Bottom of the lowest band, from local energies, in a simple cubic lattice with space group P4₂32

A particle in the infinite continuum has H = −∇² + V, where

V = −2.5 C₁ + 0.5 C₂
C₁ = sin x sin y sin z
C₂ = cos 2x cos y − cos 2x cos z + cyclic

Lengths are in units of a/2π and energies of (2πħ/a)²/2m, for a cube of side a. Reciprocal vectors G = (h, j, l) have integer entries, and |G|² = h² + j² + l². Bound the least energy E₀, which is measured from V's mean. “+ cyclic” adds the two images, under x → y → z → x, of all the terms before it in its sum.

Bounds are rounded outwards (lower ones down, upper ones up). Percentages come from the printed numbers.

Term by term V ≥ −(2.5×1 + 0.5×6) = −5.5, and subdividing the cell proves V ≥ v = −2.51. To improve on E₀ ≥ −2.51, write H = (∇ + ∇S)†·(∇ + ∇S) + ε, with S real and periodic. Here ε = V + ∇²S − |∇S|² is the local energy of exp(−S). The first term is nonnegative and annihilates exp(−S), so min ε ≤ E₀ ≤ max ε (Barta).

Build S from C₁ and C₂. Each symmetrized wave C below has −∇²C = tC, so its coefficient in ∇Cᵢ·∇Cⱼ is that in CᵢCⱼ times (tᵢ + tⱼ − t)/2.

wave | t | size at most
C₁ | 3 | 1
C₂ | 5 | 6
C₃ = cos(x + y) + cos(x − y) + cyclic | 2 | 6
C₄ = cos 2x + cos 2y + cos 2z | 4 | 3
C₅ = cos 2x cos y cos z + cyclic | 6 | 3
C₆ = cos(2x + 2y) + cos(2x − 2y) + cyclic | 8 | 6
C₇ = cos 3x cos y + cos 3x cos z + cyclic | 10 | 6
C₈ = cos 2x cos 2y cos 2z | 12 | 1
C₉ = cos 3x cos 2y cos z + cos 3x cos y cos 2z + cyclic | 14 | 6
C₁₀ = sin 3x sin 2y sin z − sin 3x sin y sin 2z + cyclic | 14 | 6
C₁₁ = cos 4x + cos 4y + cos 4z | 16 | 3
C₁₂ = cos 4x cos y cos z + cyclic | 18 | 3
C₁₃ = cos(3x + 3y) + cos(3x − 3y) + cyclic | 18 | 6
C₁₄ = cos 4x cos 2y + cos 4x cos 2z + cyclic | 20 | 6

C₁² = 1/8 − (1/8) C₄ + (1/16) C₆ − (1/8) C₈, so |∇C₁|² = 3/8 − (1/8) C₄ − (1/16) C₆ + (3/8) C₈
C₁C₂ = (1/4) C₁₀, so ∇C₁·∇C₂ = −(3/4) C₁₀
C₂² = 3/2 − (3/4) C₃ + (1/2) C₄ + 2 C₅ − (1/2) C₆ − (1/2) C₇ − 3 C₈ + C₉ + (1/2) C₁₁ − C₁₂ − (1/4) C₁₃ + (1/4) C₁₄, so |∇C₂|² = 15/2 − 3 C₃ + (3/2) C₄ + 4 C₅ − (1/2) C₆ + 3 C₈ − 2 C₉ − (3/2) C₁₁ + 4 C₁₂ + C₁₃ − (5/4) C₁₄

For S = s₁C₁ + s₂C₂, ε has mean −0.375 s₁² − 7.5 s₂², and its terms include C₁ times −2.5 − 3 s₁ and C₂ times 0.5 − 5 s₂.

The coefficients −5/6 and 0.1 would make ∇²S cancel V. Tuned for a term-by-term estimate, S = −0.7 C₁ + 0.1 C₂ gives
ε = −0.25875 − 0.4 C₁ + 0.03 C₃ + 0.04625 C₄ − 0.04 C₅ + 0.035625 C₆ − 0.21375 C₈ + 0.02 C₉ − 0.105 C₁₀ + 0.015 C₁₁ − 0.04 C₁₂ − 0.01 C₁₃ + 0.0125 C₁₄.
The waves add up to at most 2.3163 in size, so E₀ ≥ −2.576, which is no better than v.

Tuned for the true minimum, S = −0.67 C₁ + 0.076 C₂ gives
ε = −0.2116575 − 0.49 C₁ + 0.12 C₂ + 0.017328 C₃ + 0.0474485 C₄ − 0.023104 C₅ + 0.03094425 C₆ − 0.1856655 C₈ + 0.011552 C₉ − 0.07638 C₁₀ + 0.008664 C₁₁ − 0.023104 C₁₂ − 0.005776 C₁₃ + 0.00722 C₁₄.
Subdivision proves −0.623 ≤ ε ≤ 0.50 everywhere.

Since min ε is concave in S, it can be maximized numerically, and then proved by subdivision. The listed waves join S in order of their terms' sizes in the last ε above. The shortfall is measured from the upper end of −0.3315 ≤ E₀ ≤ −0.3314, which Ritz's method and a Schur complement give in 608 fully symmetric functions (the ground state is positive, so it has that symmetry).

waves in S | rounded coefficients of C₁, C₂ | E₀ ≥ | relative shortfall | time
C₁ and C₂ | −0.68, 0.077 | −0.621 | 87% | 0.9 s
+ C₆, C₁₀ | −0.75, 0.085 | −0.549 | 66% | 0.6 s
+ C₃, C₄, C₈ | −0.79, 0.087 | −0.449 | 35% | 0.6 s
+ C₅, C₇, C₉, C₁₁, C₁₂, C₁₃, C₁₄ | −0.79, 0.092 | −0.390 | 18% | 0.7 s

The dual of the first row minimizes the energy over densities subject only to the uncertainty relation ⟨−∇²⟩ ≥ (9/4) ⟨C₁⟩²/⟨3/8 − (1/8) C₄ − (1/16) C₆ + (3/8) C₈⟩ and those for other mixtures of C₁ and C₂. These means are uncertified:

mean of | relaxed density | ground state
C₁ | 0.30 | 0.21
C₂ | −0.59 | −0.26
−∇² | 0.41 | 0.32

Second-order perturbation theory gives −2.5²×(1/8)/3 − 0.5²×(3/2)/5 ≈ −0.3354, which is provably too low, by about 1.2% of |E₀|.